Three lower bounds compared for a three-term power-law potential in three dimensions

(a) A particle in three dimensions has H = −∇² + V with V = 2r² + r + 2/r (ħ²/2m = 1). E₀ is its lowest energy. Bound E₀ by a solvable potential, by a factorization and by Temple's inequality.
(b) As in (a), with V = 4r² + r + 2/r.

Bounds are rounded outwards (lower ones down, upper ones up), and energy variances are rounded up. Gaps, percentages and ratios of misses come from the rounded numbers as printed.

(a) The ground state has no node, so work among radial states. Here ∇²ψ = ψ″ + 2ψ′/r, with weight r².

The harmonic potential V₀ = 16r²/9 has levels eₙ = (4/3)(4n + 3). Since
  r(V − V₀ − 19/6) = 2r³/9 + r² − 19r/6 + 2 = (r − 1)²(2r/9 + 23/72) + (9/8)(r − 11/9)² ≥ 0
min–max gives E₀ ≥ 4 + 19/6 = 43/6.

For real W(r), integrating ‖ψ′ + Wψ‖² by parts gives H = A†A + U, with A = d/dr + W and U = V + div W − W², where div W = W′ + 2W/r (it is enough to treat ψ that vanish near r = 0). As A†A ≥ 0, E₀ ≥ inf U, and a number lies under U if the difference can be written with no negative term. With W = br + a, U = (2 − b²)r² + (1 − 2ab)r + 3b − a² + (2a + 2)/r, and inf U is largest near a = −0.252 and b = 1.41. For W = 7r/5 − 1/5,
  div W = 21/5 − 2/(5r) and W² = 49r²/25 − 14r/25 + 1/25
  U = r²/25 + 39r/25 + 104/25 + 8/(5r)
  r(U − 22/3) = r³/25 + 39r²/25 − 238r/75 + 8/5 = (r − 1)²(r/25 + 959/600) + (1/24)(r − 1/5)² ≥ 0
so E₀ ≥ 22/3 > 7.33.

Let E₁ be the next level in this sector. With the same comparison to V₀ = 16r²/9, min–max gives E₁ ≥ 28/3 + 19/6 = 25/2. If E₁ ≥ ρ, then (H − E₀)(H − ρ) ≥ 0, so a state of mean energy η < ρ and variance σ² gives Temple's bounds η − σ²/(ρ − η) ≤ E₀ ≤ η.

For ψ = φ = r² e^(−3r), (H + 9)ψ = (2r² + r + 20/r − 6/r²)φ. Averaging over the normalized φ², ⟨rⁿ⁺¹⟩/⟨rⁿ⟩ = (n + 7)/6, so ⟨1/r⁴⟩ = 18/5, ⟨1/r³⟩ = 9/5, ⟨1/r²⟩ = 6/5, ⟨1/r⟩ = 1, ⟨r⟩ = 7/6, ⟨r²⟩ = 14/9, ⟨r³⟩ = 7/3 and ⟨r⁴⟩ = 35/9. Then
  (ψ, (H + 9)ψ) = ⟨2r² + r + 20/r − 6/r²⟩ = 28/9 + 7/6 + 20 − 36/5 = 1537/90
  ‖(H + 9)ψ‖² = ⟨4r⁴ + 4r³ + r² + 80r + 16 − 12/r + 400/r² − 240/r³ + 36/r⁴⟩ = 140/9 + 28/3 + 14/9 + 280/3 + 16 − 12 + 480 − 432 + 648/5 = 13562/45
so η = −9 + 1537/90 = 727/90 and σ² = 13562/45 − (1537/90)² < 9.73. Thus E₀ ≥ 727/90 − 9.73/(25/2 − 727/90) > 5.87.

So 7.33 ≤ E₀ ≤ 8.08, a gap of 23% of the zero-point energy (3.20). Numerically (uncertified) E₀ ≈ 7.734. On the same scale the lower bounds 7.16, 7.33 and 5.87 miss it by 18%, 13% and 58%, and the upper by 11%. Here the factorization comes 0.574/0.404 ≈ 1.4 times closer than the solvable potential.

(b) The harmonic potential V₀ = 25r²/9 has levels eₙ = (5/3)(4n + 3). Since
  r(V − V₀ − 65/16) = 11r³/9 + r² − 65r/16 + 2 = (r − 3/4)²(11r/9 + 5/6) + 2(r − 7/8)² ≥ 0
min–max gives E₀ ≥ 5 + 65/16 = 145/16.

With W = br + a, U = (4 − b²)r² + (1 − 2ab)r + 3b − a² + (2a + 2)/r, and inf U is largest near a = −0.307 and b = 2.00. For W = 2r − 1/3,
  div W = 6 − 2/(3r) and W² = 4r² − 4r/3 + 1/9
  U = 7r/3 + 53/9 + 4/(3r)
  r(U − 47/5) = 7r²/3 − 158r/45 + 4/3 = (7/3)(r − 79/105)² + 59/4725 ≥ 0
so E₀ ≥ 47/5 = 9.4.

The harmonic potential V₀ = 4r² has levels eₙ = 2(4n + 3). Since
  r(V − V₀ − 14/5) = r² − 14r/5 + 2 = (r − 7/5)² + 1/25 ≥ 0
min–max gives E₁ ≥ 14 + 14/5 = 84/5.

For ψ = (1 + 6r)φ with φ = e^(−3r), (H − 10)ψ = (24r³ + 10r² − 113r + 65 − 4/r)φ. Averaging over the normalized φ², ⟨rⁿ⁺¹⟩/⟨rⁿ⟩ = (n + 3)/6, so ⟨1/r²⟩ = 18, ⟨1/r⟩ = 3, ⟨r⟩ = 1/2, ⟨r²⟩ = 1/3, ⟨r³⟩ = 5/18, ⟨r⁴⟩ = 5/18, ⟨r⁵⟩ = 35/108 and ⟨r⁶⟩ = 35/81. Then
  ‖ψ‖² = ⟨36r² + 12r + 1⟩ = 12 + 6 + 1 = 19
  (ψ, (H − 10)ψ) = ⟨144r⁴ + 84r³ − 668r² + 277r + 41 − 4/r⟩ = 40 + 70/3 − 668/3 + 277/2 + 41 − 12 = 49/6
  ‖(H − 10)ψ‖² = ⟨576r⁶ + 480r⁵ − 5324r⁴ + 860r³ + 13877r² − 14770r + 5129 − 520/r + 16/r²⟩ = 2240/9 + 1400/9 − 13310/9 + 2150/9 + 13877/3 − 7385 + 5129 − 1560 + 288 = 2359/9
so η = 10 + (49/6)/19 = 1189/114 and σ² = (2359/9)/19 − (49/114)² < 13.7. Thus E₀ ≥ 1189/114 − 13.7/(84/5 − 1189/114) > 8.27.

So 9.40 ≤ E₀ ≤ 10.43, a gap of 23% of the zero-point energy (4.44). Numerically (uncertified) E₀ ≈ 9.813. On the same scale the lower bounds 9.06, 9.40 and 8.27 miss it by 17%, 9.3% and 35%, and the upper by 14%. Here the factorization comes 0.753/0.413 ≈ 1.8 times closer than the solvable potential.